Is there a gap in a weighted Motzkin chain?

Each site of an infinite chain has the states |0⟩, |u⟩, |d⟩, and H = Σhᵢ, where hᵢ acts on 2 consecutive sites as P₁ + P₂ + P₃, with orthogonal projectors on
P₁: 2|0u⟩ − 3|u0⟩
P₂: 2|d0⟩ − 3|0d⟩
P₃: 2|00⟩ − |ud⟩
Bound Δ, the infimum of the positive spectrum over all finite defects and domain walls between zero-energy states.

All bounds are rounded outwards (lower ones down, upper ones up). The percentage width comes from the printed bounds.

The moves conserve the count N(u) − N(d). Up to period 3, the repeating patterns on which no term acts are u and d.

Upper bounds. H maps a finite defect in such patterns only to other shapes and positions of it, and any positive level among these is at least Δ (z is the Bloch phase per step, tried at ±1). A search of hundreds of defects for low levels gave these examples:
- …uuu 0 uuu… only hops, in steps of 1. On it 13H = 13 − 6z − 6z⁻¹. At z = 1 this is 1/13.
- …uuu d uuu… reaches more than 1000 shapes. Keeping 3, 10, 40, 200, 1000 of them, always adding the narrowest neighbour (widths up to 3, 10, 40, 200, 1000), and minimizing ⟨H²⟩/⟨H⟩, which ignores zero modes, gives Δ ≤ 0.106, 0.0537, 0.0524, 0.0524, 0.0524, the last at z = 1.

On 3 sites, h₁+h₂ splits the strings on which it acts into connected classes:
000 0ud u0d ud0: [[104,−26,0,−26], [−26,33,−30,0], [0,−30,90,−30], [−26,0,−30,33]]/65, eigenvalues 0, 33/65, 97/65, 2
00u 0u0 u00 uud udu (and 1 more with this spectrum): [[72,−30,0,0,−26], [−30,65,−30,0,0], [0,−30,97,−26,0], [0,0,−26,13,0], [−26,0,0,0,13]]/65, characteristic polynomial x(4225x⁴ − 16900x³ + 21070x² − 8340x + 521), eigenvalues 0, 0.0763, 0.600, 1.40, 1.92
0uu u0u uu0 (and 1 more with this spectrum): [[4,−6,0], [−6,13,−6], [0,−6,9]]/13, eigenvalues 0, 7/13, 19/13
0du d0u du0: [[9,−6,0], [−6,8,−6], [0,−6,9]]/13, eigenvalues 0, 9/13, 17/13

Lower bounds. Let εₘ be the least nonzero level of m consecutive terms with open ends. Terms more than 1 apart commute, so their products are ≥ 0, and ‖h‖ ≤ 1. Squaring the block and adding its translates, as Knabe did, then gives Δ ≥ (mεₘ − 1)/(m − 1), which no length below makes positive. More flexibly, a semidefinite program makes Σᵢⱼhᵢhⱼ/(m − |i − j|) − γΣhᵢ/m + Y⊗1 − 1⊗Y ≥ 0 on the block, where Y acts on the excited states of m − 1 terms, within each class of strings that they connect. Over all translates Y cancels and only distant products are missing, so H² ≥ γH and Δ ≥ γ.
m | largest matrix | εₘ ≥ | in the class of | unknowns in Y | γ | seconds
2 | 5 | 0.0762 | 00u | 3 | fails (≈ −0.81) | 0.02
3 | 12 | 0.0432 | 000u | 35 | fails (≈ −0.10) | 0.04
4 | 30 | 0.0369 | 0000u | 300 | fails (≈ −0.0052) | 0.1
5 | 76 | 0.0293 | 00000u | 2394 | 0.00956 | 5
6 | 196 | 0.0263 | 000000u | – | not run | 0.2

What mattered at m = 5. Each version of that inequality is limited by a worst block state (uncertified), whose products at distance 0, 1, … add up to about the best γ, in units of its energy. With Y = 0 it has 10, 25, 30, 25, 10% of its energy on successive terms (averaged over degenerate states), whereas Y forces equal shares.
version | % of its energy in the leading parts of h | products by distance | γ
Y = 0 | P₁: 39, P₂: 39, P₃: 22 | 1.000, −1.181, ≈0, ≈0, ≈0 | none
no products beyond distance 1 | P₃: 38, P₁: 31, P₂: 31 | 1.000, −1.270 | none
full | P₁: 37, P₂: 37, P₃: 26 | 1.0000, −1.0971, 0.1011, 0.0051, 0.0004 | 0.00956

So 0.00956 ≤ Δ ≤ 0.0524, a width of 82% of the upper bound.